When does the tail 1/r⁴ + 1/r⁶ + 2/r⁸ outside a hard core first bind in the s wave? Pointwise and averaged bounds

Take H = −∇² − g v(r) (ħ = 1, mass ½) in the continuum in three dimensions, with v(r) = 1/r⁴ + 1/r⁶ + 2/r⁸ outside a hard core at r = 1, where the wavefunction vanishes. Bound states with ℓ = 0 appear at g = g₁, g₂, …. Write the radial function at zero energy as f/r, and bound g₁ by iterating from f₀ = 1. Compare the start 1 − 1/r⁴, and the case of ℓ = 1.

Bounds are rounded outwards (lower ones down, upper ones up), and Temple's parameter ρ is rounded down. Errors and gaps come from the printed numbers.

Let h = Gf be the bounded solution of −h″ = v f with h(1) = 0. G has a positive kernel and eigenvalues 1/gⱼ, so g₁ lies between the extremes of f/Gf for any positive f (Collatz–Wielandt). Put fₙ₊₁ = Gfₙ.

v f₀ = 1/r⁴ + 1/r⁶ + 2/r⁸
f₁ = 37/140 − 1/(6r²) − 1/(20r⁴) − 1/(21r⁶)
f₀/f₁ has its minimum 1/(37/140) = 140/37 ≈ 3.7838 at r = ∞, and diverges at r = 1. Indeed f₀ − (140/37)f₁ = z²(70 + 21z² + 20z⁴)/111 ≥ 0, with z = 1/r.
v f₁ = 37/(140r⁴) + 41/(420r⁶) + 131/(420r⁸) − 181/(420r¹⁰) − 31/(210r¹²) − 2/(21r¹⁴)
f₂ = 7327961/151351200 − 37/(840r²) − 41/(8400r⁴) − 131/(17640r⁶) + 181/(30240r⁸) + 31/(23100r¹⁰) + 1/(1638r¹²)
f₁/f₂ has its minimum (37/140)/(7327961/151351200) = 1081080/198053 ≈ 5.4585 at r = ∞, and has its maximum, from the slopes, (86/105)/(395156/4729725) = 1936935/197578 ≈ 9.8034 at r = 1. Indeed f₁ − (1081080/198053)f₂ = z²(1 − z²)(876610 + 599053z² + 514893z⁴ + 126648z⁶ + 39600z⁸)/11883180 ≥ 0, with z = 1/r. Then f₃ and f₄ are found in the same way, but not written out.

G is symmetric, so aᵢ₊ⱼ = ∫₁^∞ v fᵢ fⱼ dr depends only on i + j, and each aₖ/aₖ₊₁ is a Rayleigh quotient above g₁.
a₀ = 1/3 + 1/5 + 2/7 = 86/105 ≈ 0.8190476
a₁ = 37/420 + 41/2100 + 131/2940 − 181/3780 − 31/2310 − 2/273 = 395156/4729725 ≈ 0.08354735, a₀/a₁ = 1936935/197578 ≈ 9.803394
a₂ ≈ 0.0122896126, a₁/a₂ ≈ 6.798209
a₃ ≈ 0.00190463215, a₂/a₃ ≈ 6.452486
a₄ ≈ 0.000298508580, a₃/a₄ ≈ 6.380494

Temple's inequality needs a number ρ ≤ g₂. Here Tr G = ∫₁^∞ r v (1 − 1/r) dr = 37/140 ≈ 0.26429, so g₁ ≤ a₁/a₂ ≤ 6.799 gives g₂ ≥ 1/(37/140 − 1/6.799) ≥ 8.53. Likewise Tr G² = 510563/18918900 ≈ 0.026987 gives g₂ ≥ 13.6. With ρ = 13.6, g₁ ≥ (ρaₖ₊₁ − aₖ)/(ρaₖ₊₂ − aₖ₊₁) if the numerator is positive, and k = 0 gives about 0.317196/0.0835914. The row for fₙ gives the extremes of fₙ₋₁/fₙ, and then Temple's lower and Rayleigh's upper bound from the unrounded moments up to a₂ₙ, each pair with its relative gap.

iterate | least ratio | greatest | gap/g₁ | Temple | Rayleigh | gap/g₁
f₁ | 3.78 | none | open | 3.79 | 6.80 | 47%
f₂ | 5.45 | 9.81 | 69% | 6.316 | 6.381 | 1.0%
f₃ | 6.07 | 6.80 | 11% | 6.3549 | 6.3589 | 0.063%
f₄ | 6.276 | 6.453 | 2.8% | 6.35715 | 6.35741 | 0.0041%

A validated node count gives 6.357305 < g₁ < 6.357306, and g₂ ≈ 24.28. Measured from the middle of that interval, the last step divided the least ratio's error by 3.5 and Rayleigh's by 15. Knowing g₂ ≥ 24.2 would raise Temple's bound at f₂ to 6.3547, and cut its error from 0.65% to 0.041%.

Starting instead from f₀ = 1 − 1/r⁴:
v f₀ = 1/r⁴ + 1/r⁶ + 1/r⁸ − 1/r¹⁰ − 2/r¹²
f₁ = 5777/27720 − 1/(6r²) − 1/(20r⁴) − 1/(42r⁶) + 1/(72r⁸) + 1/(55r¹⁰)
f₀/f₁ has its minimum 1/(5777/27720) = 27720/5777 ≈ 4.7983 at r = ∞, and has its maximum, from the slopes, 4/(1328/3465) = 3465/332 ≈ 10.437 at r = 1. Indeed f₀ − (27720/5777)f₁ = z²(1 − z²)(4620 + 229z² + 889z⁴ + 504z⁶)/5777 ≥ 0, with z = 1/r.
v f₁ = 5777/(27720r⁴) + 1157/(27720r⁶) + 1387/(6930r⁸) − 57/(140r¹⁰) − 277/(2520r¹²) − 431/(27720r¹⁴) + 91/(1980r¹⁶) + 2/(55r¹⁸)
f₂ = 10058989/285885600 − 5777/(166320r²) − 1157/(554400r⁴) − 1387/(291060r⁶) + 19/(3360r⁸) + 277/(277200r¹⁰) + 431/(4324320r¹²) − 13/(59400r¹⁴) − 1/(7480r¹⁶)
f₁/f₂ has its minimum (5777/27720)/(10058989/285885600) ≈ 5.9231 at r = ∞, and has its maximum, from the slopes, (1328/3465)/(295808/5360355) = 128401/18488 ≈ 6.9451 at r = 1. Indeed f₁ − (178740380/30176967)f₂ = z²(1 − z²)(14005546430 + 511912739z² + 2095036239z⁴ − 4933287591z⁶ − 536966373z⁸ − 748606768z¹⁰ − 283881780z¹²)/358502367960 ≥ 0, with z = 1/r.
a₀ = 1/3 + 1/5 − 2/9 − 3/11 + 1/13 + 2/15 = 320/1287 ≈ 0.2486402
a₁ ≈ 0.037990414, a₀/a₁ ≈ 6.544815
a₂ ≈ 0.0059316935, a₁/a₂ ≈ 6.404649
So a₁/a₂ gives g₁ ≤ 6.405, an error of 0.75% instead of 7.0%, and f₁/f₂ lies between 5.92 and 6.95, a gap of 16% instead of 69%.

For ℓ = 1, the radial function is f/r², −h″ + 2h′/r = v f with h(1) = 0, and aᵢ₊ⱼ = ∫₁^∞ v fᵢ fⱼ dr/r². From f₀ = 1:
v f₀ = 1/r⁴ + 1/r⁶ + 2/r⁸
f₁ = 653/3780 − 1/(10r²) − 1/(28r⁴) − 1/(27r⁶)
f₀/f₁ has its minimum 1/(653/3780) = 3780/653 ≈ 5.7887 at r = ∞, and diverges at r = 1. Indeed f₀ − (3780/653)f₁ = z²(378 + 135z² + 140z⁴)/653 ≥ 0, with z = 1/r. Then f₂ is found in the same way, but not written out.
a₀ = 1/5 + 1/7 + 2/9 = 178/315 ≈ 0.5650794
a₁ = 653/18900 + 55/5292 + 793/34020 − 1031/41580 − 41/4914 − 2/405 = 1284508/42567525 ≈ 0.03017577, a₀/a₁ = 12027015/642254 ≈ 18.72626
a₂ ≈ 0.002434267, a₁/a₂ ≈ 12.39625
a₃ ≈ 0.0002103011, a₂/a₃ ≈ 11.57515
a₄ ≈ 0.00001848635, a₃/a₄ ≈ 11.37602
Tr G² = 4588643/510810300 ≈ 0.0089831 and g₁ ≤ a₁/a₂ ≤ 12.4 allow ρ = 20. Temple's quotient at f₂ is about 0.00177175/0.000159426, so the moments give 11.11 ≤ g₁ ≤ 11.377, while f₁/f₂ lies between 8.8 and 18.8. These gaps are 2.4% and 89% of the node count's g₁ ≈ 11.29.